Raising a lower bound with T1 and T2 operators, a few at a time: 6 electrons in 5 orbitals of triplet metaboric acid

Triplet metaboric acid (BHO₂, SMILES OB=O, with its heavy atoms numbered from the left). Bond lengths in Å: B–O3 1.31. We keep 6 electrons in 5 localized ROHF/def2-SVP orbitals of the triplet, and freeze the other 16. Filled in the mean field: 1 = σ(B–O3), 2 = sp(O3). Half filled: 3 = p(O3), 4 = sp(B). Empty: 5 = σ*(B–O3).

Let a_p and b_p remove an up and a down electron from orbital p, and E_pq = a_p†a_q + b_p†b_q. Then H = Σ h_pq E_pq + ½ Σ (pq|rs) (E_pq E_rs − δ_qr E_ps) is defined by these rounded integrals, with h_pq = h_qp and (pq|rs) = (qp|rs) = (rs|pq). Any others are set to zero. That can drop small repulsion integrals, apart from their mean field, which we add to h. With that and the rounding, this H is only a model of the active space. Energies are in millihartree.
h11 = −4272, h22 = −3788, h33 = −3586, h44 = −1958, h55 = −2229, h12 = −260, h13 = 4, h14 = 188, h15 = 492, h23 = −6, h24 = −62, h25 = 36, h34 = −77, h35 = −21, h45 = −263
(11|11) = 898, (11|22) = 590, (11|33) = 700, (11|44) = 374, (11|55) = 630, (22|22) = 879, (22|33) = 715, (22|44) = 260, (22|55) = 455, (33|33) = 777, (33|44) = 291, (33|55) = 511, (44|44) = 536, (44|55) = 402, (55|55) = 528
(12|12) = 23, (13|13) = 90, (14|14) = 18, (15|15) = 124, (23|23) = 90, (24|24) = 6, (25|25) = 19, (35|35) = 26, (45|45) = 39
(11|12) = −29, (11|13) = −5, (11|14) = −67, (11|15) = −139, (11|24) = 11, (11|25) = −31, (11|34) = 15, (11|45) = 70, (22|12) = 41, (22|14) = −43, (22|15) = −128, (22|24) = 40, (22|25) = 34, (22|35) = 12, (22|45) = 55, (33|12) = 35, (33|14) = −55, (33|15) = −154, (33|23) = 5, (33|24) = 23, (33|34) = 9, (33|35) = 6, (33|45) = 59, (44|12) = −26, (44|14) = 21, (44|15) = 39, (44|24) = −21, (44|25) = −34, (44|34) = −6, (44|45) = −25, (55|12) = −24, (55|13) = −10, (55|14) = −30, (55|15) = −47, (55|25) = −30, (55|34) = 7, (55|45) = 26
(12|15) = −17, (13|14) = 10, (13|23) = 55, (13|34) = −10, (13|35) = −35, (13|45) = 9, (14|15) = 33, (14|24) = −7, (15|24) = −13, (15|25) = −18, (15|35) = −5, (15|45) = −23, (23|35) = −19, (24|25) = 7, (34|35) = 5

E₀ is the lowest energy of this finite-basis H for 6 electrons with total spin 1. ⟨H⟩ is linear in the moments γ_pq = ⟨E_pq⟩ and Γ(pq|rs) = ⟨E_pq E_rs⟩ − δ_qr γ_ps, the spin-free one- and two-electron reduced density matrices (RDMs). As H is real, we can take the state to be real, with γ_pq = γ_qp and Γ(pq|rs) = Γ(rs|pq) = Γ(qp|sr). Minimizing ⟨H⟩ over all values of the moments that meet a chosen set of necessary conditions is a semidefinite program, and gives a lower bound (the variational 2-RDM method, or bootstrap).

Our operators are the excitations E_pq, the triplet excitations M_pq = √6 b_p†a_q, the singlet pairs S_pq = b_q a_p + b_p a_q, the triplet pairs T_pq = √6 a_q a_p, the hole pairs S† and T†, and c_p = √2 a_p and c†. The square roots only clear fractions. Averaging a state over all directions of its spin leaves γ and Γ unchanged, so we always do so, for trial states too. Then γ and Γ determine the averages of our operators' products, through ⟨a_p†a_q⟩ = γ_pq/2, ⟨a_p†b_r†b_s a_q⟩ = [2Γ(pq|rs) + Γ(ps|rq)]/6 and ⟨a_p†a_r†a_s a_q⟩ = [Γ(pq|rs) − Γ(ps|rq)]/6, and the same with a and b exchanged.

The N-representability conditions that we impose are:
- Sum rules, two for the number of electrons and one for the total spin: Σ γ_pp = 6, Σ_r Γ(pq|rr) = 5γ_pq and Σ Γ(pq|qp) = −10.
- The square O†O has ⟨O†O⟩ ≥ 0 for every real combination O of the operators in a chosen basis, so that their moment matrix ⟨A†B⟩ is positive semidefinite. It has a block for each type of operator, and the constant 1 counts as type E. Complete blocks give the P (S, T), Q (S†, T†) and G (E, M) conditions.

For a cubic operator O, the three-body terms cancel in the anticommutator {O†, O} = O†O + OO†, which we take as its square. So ⟨{O†, O}⟩ ≥ 0 is one more condition on the same moments (Erdahl). Cubic operators in the basis get blocks of their own, with entries ⟨{A†, B}⟩. The blocks Ec and Ma hold the products E_pq c_r (spin 1/2) and M_pq a_r (spin 3/2), and if complete they give the T2 condition. Sc and Ta hold S_pq c_r (spin 1/2) and T_pq a_r (spin 3/2), and give T1. Not all are independent, as S_pq c_r + S_qr c_p + S_rp c_q = 0.

This H is small enough to diagonalize, so we do that first. To make a trial state, we take the main kets of the exact lowest state, and optimize and round their amplitudes. This trial state, which we don't normalize, gives an upper bound. In its kets, pq creates the singlet pair a_p†b_q† + a_q†b_p†, pp creates a_p†b_p†, and a lone p creates a_p†.
ψ = 500|11 22 3 4⟩ − 23|22 55 3 4⟩ − 12|22 35 1 4⟩ + 8|22 44 3 5⟩ − 7|12 55 3 4⟩ + 6|22 55 1 3⟩ − 5|11 55 3 4⟩ − 4|15 22 3 4⟩ + 4|22 33 1 5⟩ − 3|11 23 4 5⟩ − 3|11 44 2 3⟩ + 3|11 44 3 5⟩ + 3|15 44 2 3⟩ + 2|11 22 4 5⟩ − 2|11 35 2 4⟩ + 2|12 44 3 5⟩ − |22 55 1 4⟩
Its energy is U ≈ −13397.076, and its correlation energy, counted from its first ket, is 9.1. The orbitals hold 1.99, 2.00, 1.00, 1.00 and 0.01 electrons. By the gap we mean U minus the lower bound, and by a gain or loss a rise or fall of the lower bound. We also use E₀ to judge our progress and decide when to stop.

We start with every linear and quadratic operator in the basis. The bound is then −13398.961.

At each step we look for single operators or small groups that would rule out the current minimizer, and shortlist them, mainly by cheap estimates that use ψ. We try each candidate by solving again, and keep the one that raises the bound most per operator. Those that we show or work through are picked afterwards: the winner, and a sample that favours large gains and violations. Choices are made before rounding, and ties or very near ties are broken arbitrarily. Gains, losses and computed bounds follow from the rounded gaps, so a very small gain or loss shows as zero. Moments, matrix entries, weights and other diagnostics are each rounded from unrounded values, so they can disagree in the last digits, or show as zero when small. Numbers are computed in floating point unless they are called proved. Proved bounds are rounded outwards, and the windows between them come from the printed numbers, as do percentages. By the minimizer we mean the optimal moments, taken near their analytic centre if they aren't unique.

In tables, O combines the new operators, and perhaps some already in the basis, so that its square has a negative average at the minimizer.

Step 1, showing only what we keep:
step | gap | add | O | ⟨{O†, O}⟩ | in ψ | gain
1 | 1.885 | S45c1 | S45c1 | −0.0039 | 0.0014 | 0.074

The dual solution is a certificate: it writes ⟨H⟩ as the bound plus nonnegative terms, such as weighted squares. A term's slack is its value in ψ, so the slacks add up to the gap and show where the bound, or ψ, falls short. In a tight certificate, an operator's square can therefore have a large weight only if the operator nearly annihilates ψ. A certificate's split into squares isn't unique, so squares that we quote in different places can come from different splits.

Step 2. The gap is 1.811. We try 48 candidates, and show 5.
Terms with most slack, taking at most one from each block: the square of M15 − 0.38 M55 + 0.24 M14 − 0.17 M11 + … with weight 214 has 0.41; the square of S13† + 0.2 S23† − 0.11 S34† + 0.08 S25† + … with weight 130 has 0.32; the square of E35 − 0.29 E23 − 0.19 E14 − 0.51 + … with weight 69 has 0.23.
The off-diagonal moments that lower the minimizer's energy most, relative to ψ, are Γ(15|22) = 0.019 (0.015 in ψ; coefficient −256 in ⟨H⟩, counting every term with this moment), Γ(15|15) = −0.100 (−0.092 in ψ; coefficient 124 in ⟨H⟩) and Γ(13|35) = 0.047 (0.034 in ψ; coefficient −70 in ⟨H⟩).
Gains from some candidates: E41c5 → 0.012; M14a5, M33a5 and M51a5 → 0.180; M33a5 and M51a5 → 0.079; S24c1 → 0.004; S44c5 → 0.025.
A larger group can help where its members can't. So when progress is slow, we may also add many of a block's operators at once, and repeatedly drop those that the certificate needs least. Of the groups along the way that are small enough for one step (never over 14) and keep over 15% of the gain that the pruning starts with, we take the one that gains most per operator. Blocks that are hardly violated or lack fewer than four operators are left out. A dash means that the operators added gain too little to be worth pruning, or that pruning left no such group. In block Ec the pruning starts from only 64 of the missing operators.
block | lowest eigenvalue if complete | missing operators | gain from all | group left by pruning | its gain | per operator
Ec | −0.010 | 125 | 1.673 | E14c4, E31c1, E31c5, E35c1, E35c5 | 0.371 | 0.074
Ma | −0.0051 | 50 | 0.427 | M14a5, M33a5, M51a5 | 0.180 | 0.060
Sc | −0.012 | 49 | 1.479 | S11c3, S11c4, S13c5, S35c1, S44c5, S55c3 | 0.495 | 0.083
Ta | −0.00056 | 10 | 0.008 | – | – | –
We keep S11c3, S11c4, S13c5, S35c1, S44c5 and S55c3.

Steps 3 to 8, showing only what we keep:
step | gap | add | O | ⟨{O†, O}⟩ | in ψ | gain
3 | 1.316 | S14c5 | S14c5 | −0.0028 | 0.0012 | 0.111
4 | 1.205 | S23c1 | S35c1 − 0.7 S13c5 − 0.04 S23c1 + 0.03 S11c3 − 0.03 S55c3 | −0.0025 | 0.0027 | 0.089
5 | 1.116 | S23c5 | S13c5 − 0.5 S23c5 − 0.02 S11c3 + 0.01 S55c3 | −0.0015 | 0.0012 | 0.092
6 | 1.024 | S55c1 | S45c1 − 0.8 S55c1 | −0.0038 | 0.0017 | 0.076
7 | 0.948 | S24c5 | S14c5 − 0.6 S24c5 − 0.5 S45c1 | −0.0020 | 0.0019 | 0.067
8 | 0.881 | S24c1 | S44c5 − 0.03 S24c1 − 0.02 S11c4 | −0.0013 | 0.0010 | 0.063

Step 9. The gap is 0.818. We try 39 candidates, and show 7.
Slack in each block or other part of the certificate, leaving out any that rounds to zero: E 0.28, M 0.14, S 0.03, S† 0.17, T† 0.03, Sc 0.17.
Terms with most slack: the square of M15 + 0.24 M25 + 0.13 M14 + 0.08 M24 + … with weight 266 has 0.12; the square of E11 + 0.88 E55 + 0.46 E21 − 2.87 + … with weight 280 has 0.11; the square of S35c1 − 0.86 S13c5 + 0.5 S44c5 + 0.32 S23c5 + … with weight 40 has 0.08.
Gains from some candidates: E43c1 and E45c1 → 0.000; S22c1 → 0.014; S33c4 → 0.007; S34c1 → 0.014; S34c1, S35c4 and S44c3 → 0.078; S34c1 and S44c3 → 0.050; S44c2 → 0.005.
We again add many operators at once and prune them. In block Ec the pruning starts from only 64 of the missing operators.
block | lowest eigenvalue if complete | missing operators | gain from all | group left by pruning | its gain | per operator
Ec | −0.0069 | 125 | 0.680 | E11c4, E12c5, E21c5, E34c3, E44c4, E51c1, E54c5, E55c4 | 0.052 | 0.0065
Ma | −0.0018 | 50 | 0.042 | – | – | –
Sc | −0.0064 | 37 | 0.486 | S11c2, S22c1 | 0.101 | 0.051
We keep S11c2 and S22c1.

If a square averages to −v at the minimizer, forcing it up to zero should raise the bound by about kv²/2, where k is its stiffness. A new operator often gains more than that, since it allows other squares too. One extra solve gives the stiffness of every square: 1/k = gᵀ(∇²Φ)⁻¹g, where g is the gradient of that average with respect to the independent moments, and Φ = −μ Σ log det is the interior-point solver's barrier, summed over the blocks and scalar inequalities, at the central path's point with μ = gap/200.

Step 10. The gap is 0.717. We try 38 candidates, and show 8.
(a) The minimizer has γ45 = −0.0012 (0.0012 in ψ; coefficient −526 in ⟨H⟩). For A = S45c1, B = S34c1 and C = S55c1,
⟨{A†, A}⟩ = 4 − 2γ11 − 2γ44 − 2γ55 + Γ(11|44) + Γ(11|55) + 2Γ(44|55) + 2Γ(45|54) = 0.0006
⟨{A†, B}⟩ = −2γ35 + Γ(11|35) + 2Γ(34|45) + 2Γ(35|44) = 0.0018, ⟨{B†, B}⟩ = 4 − 2γ11 − 2γ33 − 2γ44 + Γ(11|33) + Γ(11|44) + 2Γ(33|44) + 2Γ(34|43) = 0.0014
⟨{A†, C}⟩ = −4γ45 + 2Γ(11|45) + 4Γ(45|55) = 0.0008, ⟨{B†, C}⟩ = 4Γ(35|45) = −0.0017, ⟨{C†, C}⟩ = 8 − 4γ11 − 8γ55 + 4Γ(11|55) + 4Γ(55|55) = 0.005
So O = A − 0.9B − 0.4C has ⟨{O†, O}⟩ = −0.0026, against 0.0023 in ψ.
Adding S34c1 would give the enlarged matrix the lowest eigenvalue −0.0023, whose eigenvector's square has stiffness 7100, which suggests a gain of 0.019. It gains 0.015.
(b) The minimizer has Γ(45|54) = −0.0047 (−0.0038 in ψ; coefficient 39 in ⟨H⟩) and γ55 = 0.0075 (0.0071 in ψ). For A = S45c1, B = S24c5, C = S25c4 and D = S11c4,
⟨{A†, A}⟩ = 4 − 2γ11 − 2γ44 − 2γ55 + Γ(11|44) + Γ(11|55) + 2Γ(44|55) + 2Γ(45|54) = 0.00058
⟨{A†, B}⟩ = γ12 − Γ(12|44) − Γ(14|42) + Γ(15|52) = −0.00074, ⟨{B†, B}⟩ = 4 − 2γ22 − 2γ44 − 2γ55 + 2Γ(22|44) + Γ(22|55) + 2Γ(24|42) + Γ(44|55) = 0.0059
⟨{A†, C}⟩ = γ12 − Γ(12|55) + Γ(14|42) − Γ(15|52) = −0.00103, ⟨{B†, C}⟩ = −2 + γ22 + γ44 + γ55 − Γ(22|44) − Γ(22|55) − Γ(24|42) − Γ(25|52) + Γ(45|54) = −0.00359, ⟨{C†, C}⟩ = 4 − 2γ22 − 2γ44 − 2γ55 + Γ(22|44) + 2Γ(22|55) + 2Γ(25|52) + Γ(44|55) = 0.0064
⟨{A†, D}⟩ = 2γ15 − 2Γ(11|15) − 2Γ(14|45) − 2Γ(15|44) = −0.026, ⟨{B†, D}⟩ = −2Γ(12|15) = 0.001, ⟨{C†, D}⟩ = 4Γ(12|15) = −0.001, ⟨{D†, D}⟩ = 8 − 8γ11 − 4γ44 + 4Γ(11|11) + 4Γ(11|44) = 3.99
So O = A + 0.3B + 0.3C + 0.007D has ⟨{O†, O}⟩ = −0.00019, against 0.00056 in ψ.
Adding S25c4 would give eigenvalue −0.00053 and stiffness 120000, so we expect 0.017. It gains 0.031.
Gains from other candidates: E43c1, E43c5 and E45c1 → 0.009; M53a5 → 0.001; S11c5 → 0.017; S13c4, S34c5 and S44c3 → 0.085; S25c3 → 0.013; S45c2 → 0.031.
We keep S25c4, which takes three electrons from sp(O3), sp(B) and σ*(B–O3). Since S25c4 takes an electron from the nearly empty σ*(B–O3), and its adjoint puts an electron into the nearly full sp(O3), both nearly annihilate ψ, and its square averages to only 0.0060 there. The new certificate has S25c4 in the square of S45c1 − 0.44 S14c5 + 0.42 S24c5 + 0.32 S25c4 + 0.23 S44c5 + …, with weight 53, and its cross terms with S25c4 supply −16 of the coefficient −42 of Γ(24|44) in ⟨H⟩.

Step 11. The gap is 0.686. We try 37 candidates, and show 11.
(a) The minimizer has γ45 = −0.0010 (0.0012 in ψ; coefficient −526 in ⟨H⟩). For A = S34c5, B = S44c3, C = S34c1 and D = S13c4,
⟨{A†, A}⟩ = 4 − 2γ33 − 2γ44 − 2γ55 + 2Γ(33|44) + Γ(33|55) + 2Γ(34|43) + Γ(44|55) = 0.0010
⟨{A†, B}⟩ = 2γ45 + 2Γ(34|53) − 2Γ(44|45) = −0.0017, ⟨{B†, B}⟩ = 8 − 4γ33 − 8γ44 + 4Γ(33|44) + 4Γ(44|44) = 0.0021
⟨{A†, C}⟩ = −2γ15 + Γ(15|33) + Γ(15|44) = −0.0004, ⟨{B†, C}⟩ = 2γ14 + 2Γ(13|34) − 2Γ(14|44) = 0.001, ⟨{C†, C}⟩ = 4 − 2γ11 − 2γ33 − 2γ44 + Γ(11|33) + Γ(11|44) + 2Γ(33|44) + 2Γ(34|43) = 0.00
⟨{A†, D}⟩ = γ15 − Γ(13|35) + Γ(14|45) − Γ(15|33) = −0.034, ⟨{B†, D}⟩ = 2γ14 − 2Γ(13|34) − 2Γ(14|33) − 2Γ(14|44) = −0.011, ⟨{C†, D}⟩ = −2 + γ11 + γ33 + γ44 − Γ(11|33) − Γ(13|31) + Γ(14|41) − Γ(33|44) − Γ(34|43) = 0.00, ⟨{D†, D}⟩ = 4 − 2γ11 − 2γ33 − 2γ44 + 2Γ(11|33) + Γ(11|44) + 2Γ(13|31) + Γ(33|44) = 1.00
So O = A + 0.6B − 0.1C + 0.04D has ⟨{O†, O}⟩ = −0.0020, against 0.0015 in ψ.
Adding S13c4, S34c1, S34c5 and S44c3 would give eigenvalue −0.0045 and stiffness 6300, so we expect 0.064. They gain 0.121.
(b) The minimizer has γ45 = −0.0010 (0.0012 in ψ; coefficient −526 in ⟨H⟩) and Γ(34|45) = 0.0047 (0.0040 in ψ; coefficient 0 in ⟨H⟩). For A = S45c1, B = S34c1 and C = S55c1,
⟨{A†, A}⟩ = 4 − 2γ11 − 2γ44 − 2γ55 + Γ(11|44) + Γ(11|55) + 2Γ(44|55) + 2Γ(45|54) = 0.0009
⟨{A†, B}⟩ = −2γ35 + Γ(11|35) + 2Γ(34|45) + 2Γ(35|44) = 0.0021, ⟨{B†, B}⟩ = 4 − 2γ11 − 2γ33 − 2γ44 + Γ(11|33) + Γ(11|44) + 2Γ(33|44) + 2Γ(34|43) = 0.0017
⟨{A†, C}⟩ = −4γ45 + 2Γ(11|45) + 4Γ(45|55) = 0.0008, ⟨{B†, C}⟩ = 4Γ(35|45) = −0.0017, ⟨{C†, C}⟩ = 8 − 4γ11 − 8γ55 + 4Γ(11|55) + 4Γ(55|55) = 0.005
So O = A − 0.9B − 0.4C has ⟨{O†, O}⟩ = −0.0026, against 0.0023 in ψ.
Adding S34c1 would give eigenvalue −0.0023 and stiffness 6900, so we expect 0.018. It gains 0.015.
Gains from other candidates: E43c1 and E45c1 → 0.003; S11c5 → 0.015; S12c5 → 0.006; S15c2 → 0.009; S33c1 → 0.017; S33c2 → 0.003; S33c4 → 0.011; S34c5 → 0.020; S55c2 → 0.019.
We keep S13c4, S34c1, S34c5 and S44c3. To see why S34c5 and S13c4 go together, note that S34c5|22 35 1 4⟩ = S13c4|11 22 3 4⟩. These kets have amplitudes −12 and 500 in ψ, so they cancel in S34c5 + 0.024 S13c4. Its square averages to 0.0012 in ψ, against 0.0018 for S34c5 alone.

Step 12. The gap is 0.565. We try 33 candidates, and show 10.
Slack by part: E 0.17, M 0.06, S 0.02, S† 0.10, Sc 0.22.
Terms with most slack: the square of E11 + 0.99 E21 + 0.93 E15 − 2.56 + … with weight 104 has 0.10; the square of S13c5 − 0.97 S35c1 − 0.4 S44c5 − 0.36 S23c5 + … with weight 42 has 0.09.
The minimizer has Γ(11|45) = −0.004 (0.000 in ψ; coefficient 140 in ⟨H⟩) and Γ(34|35) = −0.0008 (0.0000 in ψ; coefficient 10 in ⟨H⟩). For A = S45c1, B = S33c1, C = S55c1 and D = S22c1,
⟨{A†, A}⟩ = 4 − 2γ11 − 2γ44 − 2γ55 + Γ(11|44) + Γ(11|55) + 2Γ(44|55) + 2Γ(45|54) = 0.0009
⟨{A†, B}⟩ = 4Γ(34|35) = −0.00302, ⟨{B†, B}⟩ = 8 − 4γ11 − 8γ33 + 4Γ(11|33) + 4Γ(33|33) = 0.0070
⟨{A†, C}⟩ = −4γ45 + 2Γ(11|45) + 4Γ(45|55) = 0.00086, ⟨{B†, C}⟩ = 4Γ(35|35) = −0.0037, ⟨{C†, C}⟩ = 8 − 4γ11 − 8γ55 + 4Γ(11|55) + 4Γ(55|55) = 0.0043
⟨{A†, D}⟩ = 4Γ(24|25) = −0.023, ⟨{B†, D}⟩ = 4Γ(23|23) = 0.000, ⟨{C†, D}⟩ = 4Γ(25|25) = −0.120, ⟨{D†, D}⟩ = 8 − 4γ11 − 8γ22 + 4Γ(11|22) + 4Γ(22|22) = 7.96
So O = A + 0.6B + 0.6C + 0.01D has ⟨{O†, O}⟩ = −0.0014, against 0.0032 in ψ.
Adding S33c1 would give eigenvalue −0.0026 and stiffness 4400, so we expect 0.015. It gains 0.022.
Other candidates:
add | lowest eigenvector of the enlarged matrix | eigenvalue −v | eigenvector's square in ψ | k | kv²/2 | gain
M51a3, M53a5 | M53a5 − 0.009 M51a3 | −0.00033 | 0.0023 | 16000 | 0.001 | 0.001
S12c4 | 0.6 S45c1 − 0.5 S44c5 − 0.4 S14c5 − 0.006 S12c4 + … | −0.000051 | 0.00057 | 1000000 | 0.001 | 0.004
S22c4 | 0.9 S44c5 − 0.2 S55c1 + 0.2 S35c1 − 0.005 S22c4 + … | −0.00011 | 0.00046 | 470000 | 0.003 | 0.005
S25c1 | 0.7 S55c1 − 0.7 S25c1 − 0.1 S13c5 + 0.1 S45c1 + … | −0.00064 | 0.00085 | 31000 | 0.006 | 0.008
S25c3 | 0.8 S35c1 + 0.4 S34c5 + 0.3 S25c3 + 0.2 S45c1 + … | −0.00039 | 0.00048 | 310000 | 0.024 | 0.030
S33c2 | 0.5 S34c5 − 0.5 S45c1 − 0.4 S24c5 + 0.2 S33c2 + … | −0.00022 | 0.00052 | 61000 | 0.001 | 0.006
S33c4 | 0.8 S44c5 − 0.5 S33c4 − 0.3 S44c3 − 0.07 S55c1 + … | −0.0017 | 0.00051 | 2700 | 0.004 | 0.007
S35c2 | 0.8 S35c1 + 0.4 S34c5 − 0.3 S35c2 + 0.2 S45c1 + … | −0.00038 | 0.00045 | 340000 | 0.025 | 0.030
S45c3 | 0.6 S44c5 + 0.5 S13c5 + 0.4 S34c1 − 0.013 S45c3 + … | −0.000079 | 0.00053 | 250000 | 0.001 | 0.003
We keep S25c3, which takes three electrons from sp(O3), p(O3) and σ*(B–O3). Since S25c3 takes an electron from the nearly empty σ*(B–O3), and its adjoint puts an electron into the nearly full sp(O3), both nearly annihilate ψ, and its square averages to only 0.0063 there. The new certificate has S25c3 in the square of S35c1 + 0.85 S34c5 + 0.33 S25c3 + 0.31 S45c1 + …, with weight 59.

Step 13. The gap is 0.535. We try 30 candidates, and show 11.
(a) The minimizer has Γ(35|35) = −0.0008 (0.0000 in ψ; coefficient 26 in ⟨H⟩). For A = S55c1, B = S33c1, C = S22c1 and D = S11c2,
⟨{A†, A}⟩ = 8 − 4γ11 − 8γ55 + 4Γ(11|55) + 4Γ(55|55) = 0.00412
⟨{A†, B}⟩ = 4Γ(35|35) = −0.00333, ⟨{B†, B}⟩ = 8 − 4γ11 − 8γ33 + 4Γ(11|33) + 4Γ(33|33) = 0.0060
⟨{A†, C}⟩ = 4Γ(25|25) = −0.120, ⟨{B†, C}⟩ = 4Γ(23|23) = 0.000, ⟨{C†, C}⟩ = 8 − 4γ11 − 8γ22 + 4Γ(11|22) + 4Γ(22|22) = 7.96
⟨{A†, D}⟩ = −4Γ(15|25) = −0.101, ⟨{B†, D}⟩ = −4Γ(13|23) = 0.000, ⟨{C†, D}⟩ = 4γ12 − 4Γ(11|12) − 4Γ(12|22) = 0.00, ⟨{D†, D}⟩ = 8 − 8γ11 − 4γ22 + 4Γ(11|11) + 4Γ(11|22) = 7.96
So O = A + 0.5B + 0.015C + 0.01D has ⟨{O†, O}⟩ = −0.00074, against 0.0010 in ψ.
Adding S33c1 would give eigenvalue −0.0023 and stiffness 5100, so we expect 0.013. It gains 0.021.
(b) The minimizer has Γ(55|55) = 0.0061 (0.0055 in ψ) and Γ(33|55) = 0.0083 (0.0071 in ψ). For A = M53a5 and B = M51a3,
⟨{A†, A}⟩ = 3γ55 − Γ(33|55) − 2Γ(35|53) − 3Γ(55|55) = 0.00009
⟨{A†, B}⟩ = Γ(13|35) − Γ(15|33) + 3Γ(15|55) = 0.027, ⟨{B†, B}⟩ = 3γ55 + Γ(11|33) − 2Γ(11|55) − Γ(13|31) − Γ(15|51) − 2Γ(33|55) − Γ(35|53) = 3.00
So O = A − 0.01B has ⟨{O†, O}⟩ = −0.00015, against 0.0023 in ψ.
Adding M51a3 and M53a5 would give eigenvalue −0.00016 and stiffness 21000, so we expect less than 0.001. They gain 0.000.
Gains from other candidates: M13a5 and M53a5 → 0.000; S14c2 → 0.005; S22c3 → 0.008; S24c3 → 0.005; S25c1 → 0.010; S33c2 → 0.005; S33c4 → 0.007; S55c2 → 0.010; S55c4 → 0.017.
We keep S33c1, which takes three electrons from σ(B–O3) and p(O3).

Step 14. The gap is 0.514. We try 28 candidates, and show 6.
add | eigenvector | −v | in ψ | k | kv²/2 | gain
S12c5 | 0.5 S13c5 − 0.4 S45c1 − 0.4 S12c5 + 0.3 S14c5 + … | −0.00029 | 0.00081 | 22000 | 0.001 | 0.005
S15c2 | 0.6 S15c2 + 0.6 S55c1 − 0.4 S45c1 + 0.3 S14c5 + … | −0.00090 | 0.00054 | 18000 | 0.007 | 0.011
S25c1 | 0.7 S55c1 − 0.6 S25c1 − 0.1 S24c5 − 0.1 S13c5 + … | −0.00088 | 0.00072 | 25000 | 0.010 | 0.012
S33c5 | 0.6 S13c5 − 0.5 S34c5 − 0.4 S35c1 − 0.2 S33c5 + … | −0.00018 | 0.00040 | 79000 | 0.001 | 0.005
S44c1, S45c3 | 0.6 S34c1 − 0.6 S44c1 − 0.3 S24c5 + 0.3 S35c1 + … | −0.0011 | 0.00083 | 7900 | 0.005 | 0.012
S55c4 | 0.6 S45c1 − 0.5 S55c1 − 0.4 S14c5 − 0.01 S55c4 + … | −0.00034 | 0.00031 | 150000 | 0.009 | 0.018
We keep S55c4, which takes three electrons from sp(B) and σ*(B–O3).

Step 15. The gap is 0.496. We try 27 candidates, and show 7.
Gains from some candidates: S11c5 and S22c5 → 0.025; S12c3 → 0.007; S22c3 → 0.009; S22c4 → 0.006; S25c1 → 0.010; S45c3 → 0.003; S55c2 → 0.010.
We again add many operators at once and prune them. In block Ec the pruning starts from only 64 of the missing operators.
block | lowest eigenvalue if complete | missing operators | gain from all | group left by pruning | its gain | per operator
Ec | −0.0019 | 125 | 0.361 | E11c4, E12c5, E14c1, E15c1, E25c2, E33c4, E34c3, E44c4, E45c1, E51c5, E54c4, E54c5, E55c4 | 0.026 | 0.0020
Ma | −0.0010 | 50 | 0.012 | – | – | –
Sc | −0.0021 | 27 | 0.164 | S11c5, S22c5, S55c2 | 0.052 | 0.017
We keep S11c5, S22c5 and S55c2.

Step 16. The gap is 0.444. We try 19 candidates, and show 5.
Gains from some candidates: S22c3 → 0.008; S23c4 → 0.003; S33c2 → 0.001; S44c1 → 0.014; S44c2 → 0.016.
We again add many operators at once and prune them. In block Ec the pruning starts from only 64 of the missing operators.
block | lowest eigenvalue if complete | missing operators | gain from all | group left by pruning | its gain | per operator
Ec | −0.0021 | 125 | 0.310 | E11c4, E21c4, E21c5, E34c3, E34c5, E44c4, E45c1, E51c1, E51c2, E52c1, E54c5, E55c4 | 0.012 | 0.0010
Ma | −0.00083 | 50 | 0.017 | – | – | –
Sc | −0.0019 | 24 | 0.112 | S22c4, S34c2, S44c1, S44c2, S45c3 | 0.066 | 0.013
We keep S44c2, which takes three electrons from sp(O3) and sp(B).

Step 17. The gap is 0.428. We try 20 candidates, and show 9.
add | eigenvector | −v | in ψ | k | kv²/2 | gain
S12c4 | 0.5 S55c2 − 0.4 S11c5 + 0.4 S44c5 + 0.017 S12c4 + … | −0.00021 | 0.00051 | 150000 | 0.003 | 0.009
S12c5 | 0.5 S12c5 + 0.5 S55c1 + 0.3 S11c5 − 0.3 S24c5 + … | −0.00024 | 0.00066 | 45000 | 0.001 | 0.005
S13c2 | 0.7 S35c1 + 0.3 S44c5 + 0.3 S45c1 + 0.009 S13c2 + … | −0.000057 | 0.00037 | 1900000 | 0.003 | 0.005
S14c2 | 0.5 S55c2 − 0.4 S11c5 + 0.4 S44c5 − 0.017 S14c2 + … | −0.00021 | 0.00051 | 150000 | 0.003 | 0.009
S22c4 | 0.7 S44c5 + 0.5 S44c2 + 0.3 S25c4 − 0.01 S22c4 + … | −0.00033 | 0.00035 | 130000 | 0.007 | 0.013
S24c3 | 0.8 S34c5 + 0.4 S35c1 + 0.2 S44c3 − 0.009 S24c3 + … | −0.000040 | 0.00045 | 480000 | <0.001 | 0.002
S34c2 | 0.5 S44c2 − 0.4 S13c5 − 0.4 S34c2 − 0.3 S34c5 + … | −0.00027 | 0.00066 | 100000 | 0.004 | 0.012
S44c1 | 0.7 S44c1 + 0.3 S13c5 + 0.3 S24c5 − 0.3 S35c1 + … | −0.00072 | 0.00052 | 8900 | 0.002 | 0.009
S44c1, S45c3 | 0.7 S44c1 − 0.4 S34c1 + 0.2 S24c5 − 0.2 S34c5 + … | −0.0012 | 0.00048 | 6800 | 0.005 | 0.019
We keep S22c4, which takes three electrons from sp(O3) and sp(B).

Step 18. The gap is 0.415. We try 19 candidates, and show 6.
Slack by part: E 0.071, M 0.048, S 0.014, S† 0.058, Sc 0.224.
add | eigenvector | −v | in ψ | k | kv²/2 | gain
S12c4 | 0.6 S55c2 + 0.4 S44c5 − 0.3 S11c5 + 0.019 S12c4 + … | −0.00024 | 0.00039 | 110000 | 0.003 | 0.010
S22c3 | 0.6 S13c5 − 0.5 S35c1 − 0.4 S34c5 + 0.005 S22c3 + … | −0.000081 | 0.00035 | 1600000 | 0.005 | 0.007
S34c2 | 0.6 S44c2 − 0.4 S34c2 − 0.4 S13c5 + 0.3 S25c4 + … | −0.00030 | 0.00062 | 100000 | 0.005 | 0.014
S35c4, S44c1 | 0.8 S44c1 − 0.5 S34c1 + 0.2 S24c5 − 0.2 S44c2 + … | −0.0013 | 0.00044 | 6400 | 0.005 | 0.018
S44c1 | 0.8 S44c1 + 0.3 S13c5 + 0.3 S24c5 + 0.2 S55c1 + … | −0.00065 | 0.00052 | 8500 | 0.002 | 0.008
S44c1, S45c3 | 0.8 S44c1 − 0.5 S34c1 + 0.2 S24c5 − 0.2 S44c2 + … | −0.0013 | 0.00046 | 6400 | 0.005 | 0.018
We keep S34c2, which takes three electrons from sp(O3), p(O3) and sp(B).

Step 19. The gap is 0.401. We try 18 candidates, and show 4.
Terms with most slack: the square of S13c5 + 0.36 S34c5 − 0.31 S35c1 + 0.3 S34c2 + … with weight 54 has 0.07; the square of M15 + 0.36 M25 + 0.07 M24 + 0.06 M14 + … with weight 285 has 0.05; the square of E15 + 0.66 E44 + 0.4 E21 − 1.03 + … with weight 199 has 0.043.
Gains from some candidates: S12c4 → 0.010; S33c5 → 0.003; S35c4 and S44c1 → 0.023; S44c1 → 0.008.
We again add many operators at once and prune them. In block Ec the pruning starts from only 64 of the missing operators.
block | lowest eigenvalue if complete | missing operators | gain from all | group left by pruning | its gain | per operator
Ec | −0.0016 | 125 | 0.270 | E11c4, E21c4, E21c5, E22c4, E34c3, E44c4, E45c1, E51c1, E51c2, E51c5, E52c1, E54c5, E55c4 | 0.009 | 0.0007
Ma | −0.00064 | 50 | 0.010 | – | – | –
Sc | −0.0016 | 21 | 0.069 | S44c1, S45c3 | 0.023 | 0.012
We keep S35c4 and S44c1.

Step 20. The gap is 0.378. We try 13 candidates, and show 5.
Gains from some candidates: S12c3 → 0.009; S12c5 → 0.005; S13c2 → 0.009; S14c2 → 0.009; S25c1 → 0.007.
We again add many operators at once and prune them. In block Ec the pruning starts from only 64 of the missing operators.
block | lowest eigenvalue if complete | missing operators | gain from all | group left by pruning | its gain | per operator
Ec | −0.0016 | 125 | 0.248 | – | – | –
Ma | −0.00039 | 50 | 0.005 | – | – | –
Sc | −0.00055 | 19 | 0.046 | S13c2, S14c2 | 0.018 | 0.0090
We keep S13c2 and S14c2.

Step 21. The gap is 0.360. We try 9 candidates, and show 7.
add | eigenvector | −v | in ψ | k | kv²/2 | gain
S12c5 | 0.5 S12c5 + 0.5 S55c1 + 0.4 S35c1 − 0.3 S13c5 + … | −0.00023 | 0.00062 | 46000 | 0.001 | 0.004
S15c2 | 0.7 S15c2 + 0.6 S55c1 + 0.4 S14c5 − 0.2 S45c1 + … | −0.00026 | 0.00043 | 42000 | 0.001 | 0.004
S22c3 | 0.5 S34c5 + 0.4 S35c1 + 0.4 S34c1 − 0.006 S22c3 + … | −0.00011 | 0.00029 | 440000 | 0.003 | 0.008
S23c4 | 0.5 S44c1 − 0.4 S44c2 − 0.3 S14c5 − 0.01 S23c4 + … | −0.000076 | 0.00050 | 58000 | <0.001 | 0.002
S24c3 | 0.5 S44c1 − 0.4 S44c2 − 0.3 S14c5 + 0.01 S24c3 + … | −0.000076 | 0.00050 | 58000 | <0.001 | 0.002
S25c1 | 0.7 S55c1 − 0.5 S25c1 + 0.2 S44c1 + 0.2 S35c1 + … | −0.00030 | 0.00037 | 39000 | 0.002 | 0.004
S33c2 | 0.5 S13c5 + 0.5 S34c2 − 0.3 S33c2 − 0.3 S44c1 + … | −0.00013 | 0.00051 | 98000 | 0.001 | 0.005
We keep S22c3, which takes three electrons from sp(O3) and p(O3).

Step 22. The gap is 0.352. We try 8 candidates, and show 7.
add | eigenvector | −v | in ψ | k | kv²/2 | gain
S12c5 | 0.5 S12c5 + 0.5 S55c1 + 0.3 S35c1 − 0.3 S13c5 + … | −0.00021 | 0.00059 | 46000 | 0.001 | 0.003
S15c2 | 0.7 S15c2 + 0.5 S55c1 + 0.3 S14c5 − 0.2 S11c5 + … | −0.00025 | 0.00048 | 43000 | 0.001 | 0.003
S23c4 | 0.4 S44c1 − 0.4 S44c2 − 0.3 S14c5 − 0.01 S23c4 + … | −0.000079 | 0.00047 | 68000 | <0.001 | 0.001
S25c1 | 0.7 S55c1 − 0.5 S25c1 + 0.2 S44c1 − 0.2 S13c5 + … | −0.00026 | 0.00038 | 42000 | 0.001 | 0.003
S33c2 | 0.5 S34c2 + 0.4 S13c5 − 0.3 S33c2 − 0.3 S44c1 + … | −0.00015 | 0.00055 | 83000 | 0.001 | 0.004
S33c4 | 0.6 S34c1 + 0.4 S34c5 + 0.3 S33c4 + 0.3 S44c3 + … | −0.000066 | 0.00059 | 74000 | <0.001 | 0.001
S33c5 | 0.8 S13c5 + 0.3 S34c5 − 0.2 S23c5 − 0.2 S33c5 + … | −0.00013 | 0.00050 | 130000 | 0.001 | 0.004
We keep S33c2, which takes three electrons from sp(O3) and p(O3).

At steps 1, 14, 21 and 22 we also tried adding many operators at once and pruning them, but got no better small group. With 35 operators added, the bound is −13397.424 and the gap is 0.348. We stop here, after trying two more steps and undoing them, because they gain little per operator. The first one's best candidate, S33c5, would gain only 0.005. Adding many operators at once and pruning them gives no better small group.

To judge what completing one block would gain, we can add up kv²/2 over the negative eigenvectors that it would have at the last minimizer:
block | lowest eigenvalue | Σ kv²/2 | gain
Ec | −0.0015 | 0.33 | 0.220
Ma | −0.00031 | 0.003 | 0.003
Sc | −0.00029 | 0.004 | 0.016
Ta | 0.0010 | 0 | 0.000
Completing every cubic block would leave a gap of 0.127.

To see which of the first 18 choices still matter, we take each out of the final basis in turn:
operators | gain when added | loss if removed now
S45c1 | 0.074 | 0.186
S11c3, S11c4, S13c5, S35c1, S44c5, S55c3 | 0.495 | 1.070
S14c5 | 0.111 | 0.219
S23c1 | 0.089 | 0.091
S23c5 | 0.092 | 0.056
S55c1 | 0.076 | 0.249
S24c5 | 0.067 | 0.112
S24c1 | 0.063 | 0.053
S11c2, S22c1 | 0.101 | 0.161
S25c4 | 0.031 | 0.044
S13c4, S34c1, S34c5, S44c3 | 0.121 | 0.114
S25c3 | 0.030 | 0.029
S33c1 | 0.021 | 0.002
S55c4 | 0.018 | 0.042
S11c5, S22c5, S55c2 | 0.052 | 0.076
S44c2 | 0.016 | 0.029
S22c4 | 0.013 | 0.014
S34c2 | 0.014 | 0.020

A cheaper search takes the candidate with the highest score per operator at each step, without trying the others. Let −v be the lowest eigenvalue that the candidate's block would have at the minimizer, and s the average in ψ of that eigenvector's square. To offset the factors √6, we divide the violations in blocks Ma and Ta by 1.5 before comparing them. From the same start, each score picks up to 13 operators, and stops sooner if it finds no candidate that fits. These are its picks, and the gap after each:
By the violation v: S45c1 → 1.811; S44c5 → 1.786; S14c5 → 1.734; E31c1, E31c5, E35c1 and E35c5 → 1.344; S55c1 → 1.310; S34c1 → 1.290; S33c1 → 1.274; S13c5 → 1.251; S11c4 → 1.184; S44c3 → 1.164.
By the relative violation v/(v + s): E53c3 → 1.884; S45c1 → 1.802; S15c4 → 1.761; E43c5 → 1.753; S44c5 → 1.730; S11c4 → 1.702; S24c1 → 1.663; S11c5 → 1.655; S24c5 → 1.632; S22c5 → 1.621; S55c4 → 1.584; S55c1 → 1.561; S44c1 → 1.538.
By their product v²/(v + s): S45c1 → 1.811; S44c5 → 1.786; S14c5 → 1.734; E31c1, E31c5, E35c1 and E35c5 → 1.344; S55c1 → 1.310; S34c1 → 1.290; S33c1 → 1.274; S11c4 → 1.210; S44c3 → 1.194; S13c5 → 1.164.
By the estimate kv²/2, capped at gap × v/(v + s): S45c1 → 1.811; M14a5, M33a5 and M51a5 → 1.631; S55c1 → 1.586; M43a5 → 1.548; S11c5, S14c5, S34c1 and S44c5 → 1.458; S13c5 and S23c5 → 1.350; S11c3 → 1.265.
The search above, which also added many operators at once and pruned them, left 0.818 after 13 operators.

The sum-of-squares certificate for the conditions that we chose, rounded to rational numbers and verified in exact arithmetic, proves E₀ ≥ −13397.424. These are some of its main squares:
weight | operator | slack
287 | M15 + 0.37 M25 + 0.05 M14 − 0.04 M51 + … | 0.043
86 | S13c5 + 0.28 S34c2 + 0.25 S34c1 + 0.2 S44c3 + … | 0.062
71 | S35c1 + 0.53 S34c5 + 0.47 S44c5 + 0.39 S25c3 + … | 0.033
68 | S55c1 + 0.59 S14c5 − 0.39 S24c5 + 0.29 S55c2 + … | 0.028
61 | S45c1 − 0.22 S44c2 + 0.19 S11c5 + 0.17 S25c4 + … | 0.010
43 | S11c5 − 0.54 S24c5 + 0.46 S14c5 − 0.36 S44c1 + … | 0.059
Note that M15|22 55 3 4⟩ = −M51|11 22 3 4⟩. These kets have amplitudes −23 and 500 in ψ, so they cancel in M15 − 0.046 M51. Its square averages to 0.0043 in ψ, against 0.017 for M15 alone.

With the trial state, we have proved −13397.424 ≤ E₀ ≤ −13397.075, a window of 0.349, or 3.8% of ψ's correlation energy. Our earlier diagonalization gave E₀ ≈ −13397.121, so the lower bound is off by 0.303 and the upper by 0.046.